Lehmann's bounds on four ¹A₁ levels of BH₃⁶⁺ (square, R = 1.25 bohr)

Two electrons move in the continuum around fixed nuclei: B, H(1), H(2) and H(3) go round a square of side R, where R = 1.25. In atomic units Ĥ = h₁ + h₂ + 1/r₁₂, with h = −∇²/2 − 5/r_B − 1/r_H(1) − 1/r_H(2) − 1/r_H(3). Energies omit the nuclear repulsion, 2·1/1.25 + 2·5/1.25 + 1/1.768 + 5/1.768 ≈ 12.994. The point group is C2v, with B at (0, 0, 0.44), H(1) at (0, 0.88, −0.44), H(2) at (0, 0, −1.33) and H(3) at (0, −0.88, −0.44). In the sector ¹A₁ (totally symmetric), the levels are E₀ ≤ E₁ ≤ …, with each multiplet counted once. Enclose the lowest few together.

Energy bounds are rounded outwards (lower ones and ρ down, upper ones up), and certified gaps are rounded up. Heights above E₀ and their percentages come from the printed bounds.

The states of h below −1.55 are counted by the eigenvalues above 1 of its Birman–Schwinger kernel. Expanding that in 2024 Sturmians, with a bound on the rest, shows that eigenvalue number 30 is at most 0.984, so there are only 29: 12×a₁ + 7×b₂ + 7×b₁ + 3×a₂. Gaussian orbitals |i⟩ approximate those, and 4×a₁ + 2×b₂ + 2×b₁ more allow for correlation. Bounds on their residuals prove h ≥ Σ eᵢ|i⟩⟨i| − 1.55(1 − P), where P projects on all 37. These are the main ones used below, with their radius about the centre of charge, their mean inverse distance from each kind of centre (which shows where they sit) and their e:

orbital | √⟨r²⟩ | ⟨1/r_B⟩ | ⟨1/r_H(1)⟩ | ⟨1/r_H(2)⟩ | e
1a₁ | 0.555 | 5.00 | 0.80 | 0.57 | −14.676
2a₁ | 0.954 | 1.21 | 1.11 | 0.95 | −6.082
3a₁ | 1.4 | 1.33 | 0.61 | 0.44 | −4.712
4a₁ | 1.5 | 0.83 | 0.77 | 1.39 | −3.875
5a₁ | 1.7 | 0.76 | 0.81 | 0.57 | −3.181
6a₁ | 1.9 | 0.66 | 0.58 | 0.54 | −2.927
7a₁ | 2.6 | 0.65 | 0.40 | 0.32 | −2.424

Without repulsion a configuration has its bare energy, the sum of its e. A state with an electron outside P is only known to lie above −14.676 − 1.55 = −16.226, a ceiling on every bound from these orbitals. Bazley's projection restores part of the repulsion: by Cauchy–Schwarz, 1/r₁₂ is at least the operator that is (Q r₁₂ Q)⁻¹ on a set Q of configurations and 0 elsewhere, so that replacement lowers every level.

Alone in Q, a configuration is lifted by 1/⟨r₁₂⟩, which is less than its true ⟨1/r₁₂⟩, while the others stay at their bare energies. The lowest few are:

sector | configuration | bare | ⟨r₁₂⟩ | bare + 1/⟨r₁₂⟩ | ⟨1/r₁₂⟩
¹A₁ | (1a₁)² | −14.676 − 14.676 = −29.352 | 0.4380 | −27.07 | 3.12
¹A₁ | 1a₁ 2a₁ | −14.676 − 6.082 = −20.758 | 1.122 | −19.87 | 1.20
¹A₁ | 1a₁ 3a₁ | −14.676 − 4.712 = −19.388 | 1.074 | −18.46 | 1.29
¹A₁ | 1a₁ 4a₁ | −14.676 − 3.875 = −18.551 | 1.677 | −17.95 | 0.832
¹A₁ | 1a₁ 5a₁ | −14.676 − 3.181 = −17.857 | 1.645 | −17.25 | 0.748
¹A₁ | 1a₁ 6a₁ | −14.676 − 2.927 = −17.603 | 1.902 | −17.08 | 0.652
¹A₁ | 1a₁ 7a₁ | −14.676 − 2.424 = −17.100 | 2.227 | −16.65 | 0.638

That projection supplies a ρ ≤ Eₙ. Take the lowest n Ritz functions ψ of K correlated Gaussians, with upper bounds λ and residuals r = (Ĥ − λ)ψ. If their matrix of (Ĥ − x)(Ĥ − ρ) has k negative eigenvalues, then at least k levels lie between x and ρ, so Eₙ₋ₖ > x. That is Lehmann's bound. Even with half its kinetic energy, h is certified to stay above −30. So with T the electrons' kinetic energy and any s > 0, Ĥ + c ≥ (T + s)/2 for c = 60 + s/2. Dividing the product by Ĥ + c gives a weighted bound, in which (ρ + c)μ takes the place of ‖r‖² when x is near λ, for a certified μ ≥ 2⟨r|(T + s)⁻¹|r⟩. For comparison, "one by one" estimates the gap from applying that to single functions from the top down, each taking as its ρ the better of the result for the level above and Bazley's bound on it.

¹A₁ has 16·17/2 (a₁⊗a₁) + 9·10/2 (b₂⊗b₂) + 9·10/2 (b₁⊗b₁) + 3·4/2 (a₂⊗a₂) = 232 configurations. With Q made from the lowest orbitals:

orbitals | size of Q | E₀ ≥ | E₁ ≥ | E₂ ≥ | E₃ ≥ | E₄ ≥
1 | 1 | −27.069 | −20.758 | −19.388 | −18.551 | −17.857
2 | 3 | −27.037 | −19.847 | −19.388 | −18.551 | −17.857
3 | 4 | −27.035 | −19.844 | −19.388 | −18.551 | −17.857
4 | 5 | −27.032 | −19.843 | −19.388 | −18.551 | −17.857
6 | 12 | −26.984 | −19.802 | −18.422 | −17.889 | −17.857
9 | 21 | −26.975 | −19.792 | −18.419 | −17.889 | −17.603
13 | 34 | −26.969 | −19.783 | −18.415 | −17.888 | −17.235
29 | 140 | −26.948 | −19.769 | −18.376 | −17.852 | −17.210
33 | 190 | −26.880 | −19.746 | −18.318 | −17.799 | −17.202
37 | 232 | −26.670 | −19.701 | −18.279 | −17.786 | −17.173

Take n = 4, ρ = −17.173, s = 20 and c = 70. In brackets is each Ritz value's gap to its weighted lower bound, with both rounded outwards:

K | λ₀ | λ₁ | λ₂ | λ₃ | seconds
8 | −25.907 (no bound) | −19.149 (no bound) | −17.675 (no bound) | −17.148 (no bound) | 0.4
16 | −26.311 (10.634) | −19.530 (9.543) | −18.067 (9.133) | −17.545 (4.769) | 1.1
32 | −26.362 (0.226) | −19.628 (4.832) | −18.184 (2.453) | −17.687 (2.683) | 2.9
64 | −26.376 (0.022) | −19.648 (0.186) | −18.207 (0.678) | −17.735 (0.845) | 9.0
128 | −26.3780 (0.0028) | −19.652 (0.025) | −18.211 (0.047) | −17.742 (0.131) | 29
256 | −26.37819 (0.00043) | −19.6527 (0.0036) | −18.2114 (0.0088) | −17.742 (0.026) | 100

At K = 256, the certified gaps compare with the estimates from the matrix's diagonal alone:

level | ‖r‖²/(ρ − λ) | unweighted gap | μ(ρ + c)/(ρ − λ) | weighted gap | one by one
E₀ | 7.16/9.20519 ≈ 0.78 | 6.2 | 7.32×10⁻⁵·52.827/9.20519 ≈ 0.00042 | 0.00043 | 0.00055
E₁ | 8.27/2.4797 ≈ 3.3 | 7.6 | 0.000163·52.827/2.4797 ≈ 0.0035 | 0.0036 | 0.0059
E₂ | 8.26/1.0384 ≈ 8.0 | 8.0 | 0.000171·52.827/1.0384 ≈ 0.0087 | 0.0088 | 0.020
E₃ | 8.42/0.569 ≈ 15 | 5.3 | 0.000271·52.827/0.569 ≈ 0.025 | 0.026 | 0.025

Unweighted, λ − ‖r‖²/(ρ − λ) is lower for the top function (about −32.74) than for the first (−27.16), and counting down from ρ gives the lowest bound to E₀.

level | leading configurations (uncertified) | best enclosure | height above E₀
E₀ | (1a₁)² 98% | [−26.37862, −26.37819] | —
E₁ | 1a₁ 2a₁ 96% | [−19.6563, −19.6527] | [6.72189, 6.72592] (±0.030%)
E₂ | 1a₁ 3a₁ 93% | [−18.2202, −18.2114] | [8.15799, 8.16722] (±0.057%)
E₃ | 1a₁ 4a₁ 90% | [−17.768, −17.742] | [8.61019, 8.63662] (±0.15%)